Inner projections for two particles on a sphere around a magnetic monopole, with van der Waals repulsion

Two charged particles on a sphere that is pierced evenly by four flux quanta have H = ½(π₁² + π₂²) + V, with V = 50/r⁶ along the chord r, for unit radius. The π are kinetic momenta, every Landau level is kept, and there is no Zeeman term. E is the lowest level with total angular momentum 0, whose states are spatially symmetric.

Bounds are rounded outwards (lower ones down, upper ones up). Gaps come from the printed numbers.

Write the state as f(r) times the free state in the lowest Landau level. On f, H = 2 + K + V, and means ⟨…⟩ have the weight r⁹ on [0, 2]. Here Krᵏ = ¼k(k + 10) rᵏ − k(k + 8) rᵏ⁻², so Kr = −9/r + (11/4)r and Kr² = −20 + 6r². Its levels are 0, 6, 14, … ⟨Krᵏ⟩ = 0 and ⟨r⟩ = 20/11 give ⟨r⁻¹⟩ = 5/9, ⟨r²⟩ = 10/3, ⟨r³⟩ = 80/13, ⟨r⁴⟩ = 80/7, ⟨r⁵⟩ = 64/3, ⟨r⁶⟩ = 40, ⟨r⁷⟩ = 1280/17, ⟨r⁸⟩ = 1280/9, ⟨r⁹⟩ = 5120/19 and ⟨r¹⁰⟩ = 512.

Schwarz's inequality gives V ≥ |g⟩⟨g|/⟨g²/V⟩ for any g. Choosing g = (K − ε)f makes this weaker repulsion solvable: it lifts as many of K's levels above ε as the quadratic form G = ⟨fg⟩ + ⟨g²/V⟩ has negative directions. Try f = 1, with Kf = 0 and 1/V = r⁶/50:
⟨r⁶f²⟩ = ⟨r⁶⟩ = 40.
So G = (4/5)ε² − ε, negative from 0 to 1.250. Hence E − 2 ≥ 1.250.

At ε = 1.521, one level must be lifted:
f = 1 − 1.2r + 0.15r²
g = 10.8/r − 4.521 − 1.4748r + 0.67185r²
⟨fg⟩ ≈ ⟨10.8/r − 17.481 + 5.5704r + 1.76346r² − 1.02744r³ + 0.1007775r⁴⟩ ≈ −0.645765
⟨g²/V⟩ ≈ ⟨2.3328r⁴ − 1.953072r⁵ − 0.22832478r⁶ + 0.55694203r⁷ − 0.077996653r⁸ − 0.039633775r⁹ + 0.0090276485r¹⁰⟩ ≈ 0.645542.
G ≈ −0.000223 < 0, so E − 2 ≥ 1.521. Bazley's projection on 1, 2, 4, 8 and 16 of K's eigenfunctions gives 1.250, 1.500, 1.52225, 1.5225530 and 1.522554694.

Building f from the first n of 1, r, r², …, with Rayleigh–Ritz in the same, encloses E − 2. Gaps are relative to V's shift of this level, about 1.52.
n | lower | upper | gap | time
2 | 1.5170 | 1.5268 | 0.64% | 10 ms
3 | 1.5214 | 1.5265 | 0.34% | 10 ms
4 | 1.52205 | 1.52285 | 0.053% | 10 ms
6 | 1.522532 | 1.522601 | 0.0045% | 20 ms
8 | 1.5225537 | 1.5225619 | 0.00054% | 30 ms
12 | 1.52255465 | 1.52255478 | 8.6×10⁻⁶% | 60 ms
16 | 1.5225546988 | 1.5225547021 | 2.2×10⁻⁷% | 0.12 s
So 3.5225546988 ≤ E ≤ 3.5225547021.